Zero-point energy of ClSBr with the exact kinetic energy

In ClSBr, let ρ₁ and ρ₂ be the vectors from the central S to Cl and Br, in units of 2.04 and 2.206 Å, and θ the angle between them. Put uᵢ = 1/|ρᵢ|, zᵢ = 1 − uᵢ and d = cos θ + 0.254. With the commonest isotopes and the centre of mass removed, in cm⁻¹,

H = −0.1158∇₁² − 0.04389∇₂² − (0.3559∇₁ + 0.3292∇₂)² + V₁ + V₂ + (0.1158u₁² + 0.04389u₂²)(160000d² + 55000d³) + W,
V₁ = 260000z₁² − 330000z₁³ + 10000000z₁⁶,
V₂ = 258000z₂² − 366000z₂³ + 20000000z₂⁶,
W = 75000z₁z₂ − 10000z₁u₁d − 9300z₂u₂d.

The potential was fitted to B3LYP/def2-TZVPP gradients near equilibrium, except for the sixth powers, which were added to keep each Vᵢ above most of its quadratic term. The rounded numbers define H. Bound the lowest of its levels E₀ ≤ E₁ ≤ … with zero angular momentum. All claims are about this model, not about experiment.

Bounds, including any figure marked "at least", are rounded outwards (lower ones down, upper ones up), and the coefficients of inequalities in the safe direction. Gaps and percentages come from the printed bounds.

Three steps lead to a solvable operator below H. The term with the sum of gradients is the central S atom's kinetic energy, which is nonnegative and is dropped. By Sturm's theorem V₁ ≥ 209000z₁² and V₂ ≥ 212000z₂². And completing squares, 75000z₁z₂ ≥ −29300z₁² − 48000z₂², −10000z₁u₁d ≥ −6750z₁² − 32000·0.1158u₁²d² and −9300z₂u₂d ≥ −15400z₂² − 32000·0.04389u₂²d².

At zero angular momentum ψ depends only on the lengths ρᵢ and on c = cos θ, and on ρ₁ρ₂ψ each −∇ᵢ² acts as −∂²/∂ρᵢ² + uᵢ²L², with L² = −∂_c(1 − c²)∂_c. What is left therefore separates, since both bonds see the same angular operator L² + 128000d² + 55000d³. Its lowest levels λ are at least 345.08, 1034.97 and 1722.65, as found in Legendre polynomials with the potential among high degrees replaced by its minimum.

Each bond is then a Kratzer problem k(−∂²/∂ρ² + λu²) + Dz², with levels D(1 − g/n²) for g = D/k and n = v + ½ + √(g + λ + ¼), v = 0, 1, …. For S–Cl, k = 0.1158 and D = 209000 − 29300 − 6750 = 172950, so g ≈ 1493520 and the lowest has n − √g ≈ 0.641278 and an energy of at least 181.36. For S–Br, k = 0.04389 and D = 212000 − 48000 − 15400 = 148600, so g ≈ 3385740 and the lowest has n − √g ≈ 0.593835 and an energy of at least 95.86. Adding the two bonds' energies at the same λ, for quanta (v₁, v₂, angular), gives E₀ ≥ 277.22 from (0, 0, 0), E₁ ≥ 387.19 from (0, 0, 1), E₂ ≥ 438.45 from (0, 1, 0) and E₃ ≥ 496.7 from (0, 0, 2) (300 ms).

That bound on E₀ is 252 under the best upper bound below, or 48% of E₀. In the best trial state below (uncertified), the central atom's kinetic energy accounts for 146 of it, the lowered stretching curves for 42 and the cross terms for 43; the other 21 is gained by relaxing the state.

Temple's inequality needs a bound on E₁ above E₀ ≈ 529.4, and 387.19 is below it. Call the separable operator H₀. The levels of H₀ + t(H − H₀) rise with t, so a lower bound at one t holds at all larger t, and for H. If at some t a level's Ritz value is under the known bound on the next, Lehmann's method bounds that level and all lower ones from below. Starting from the separable state (0, 1, 2), with 520 functions (24 s):

t | known | Ritz value of the level beneath, at this t | new bounds
0.06 | E₈ ≥ 657.83 | 647.9 | E₇ ≥ 647.9, E₆ ≥ 641.7
0.12 | E₆ ≥ 641.7 | 625.0 | E₅ ≥ 625, E₄ ≥ 620.6
0.26 | E₄ ≥ 620.6 | 610.2 | E₃ ≥ 610.1
0.3 | E₃ ≥ 610.1 | 597.0 | E₂ ≥ 596.9
0.62 | E₂ ≥ 596.9 | 587.7 | E₁ ≥ 587.6

Now take ρ₁^1037.3 exp(−1036ρ₁) ρ₂^1303.2 exp(−1302ρ₂) (1 − cos θ)^144(1 + cos θ)^85 times a polynomial in ρ₁, ρ₂ and cos θ. All integrals are rational multiples of its norm (3.6 s). The Ritz energy ε is an upper bound, and with E₁ ≥ 587.6 and the variance σ², Temple's lower bound is ε − σ²/(587.6 − ε), provided that the denominator is positive.

degree | functions | ε | σ² | Temple's bound | gap/E₀
0 | 1 | 552.5 | 13810 | 159.0 | 74%
2 | 10 | 531.5 | 2050 | 494.9 | 6.9%
4 | 35 | 529.7 | 272.6 | 524.9 | 0.91%
6 | 84 | 529.43 | 31.39 | 528.88 | 0.10%
8 | 165 | 529.413 | 3.284 | 529.355 | 0.011%
10 | 286 | 529.4107 | 0.3252 | 529.4050 | 0.0011%

So 529.4050 ≤ E₀ ≤ 529.4107 for ClSBr. The harmonic frequencies of this H are 499.10, 399.77 and 162.54, and half their sum, 530.705, is too high by at least 1.2. The best state has ⟨z₁⟩ = 0.00190, ⟨z₂⟩ = 0.00139 and ⟨d⟩ = −0.00039, uncertified.

Gaps and ratios use the printed bounds unless stated. Intermediate decimals and uncertified values are each rounded from full precision, but the half sum and the gain from relaxing use the printed ones. The final lower bound is the row of degree 10.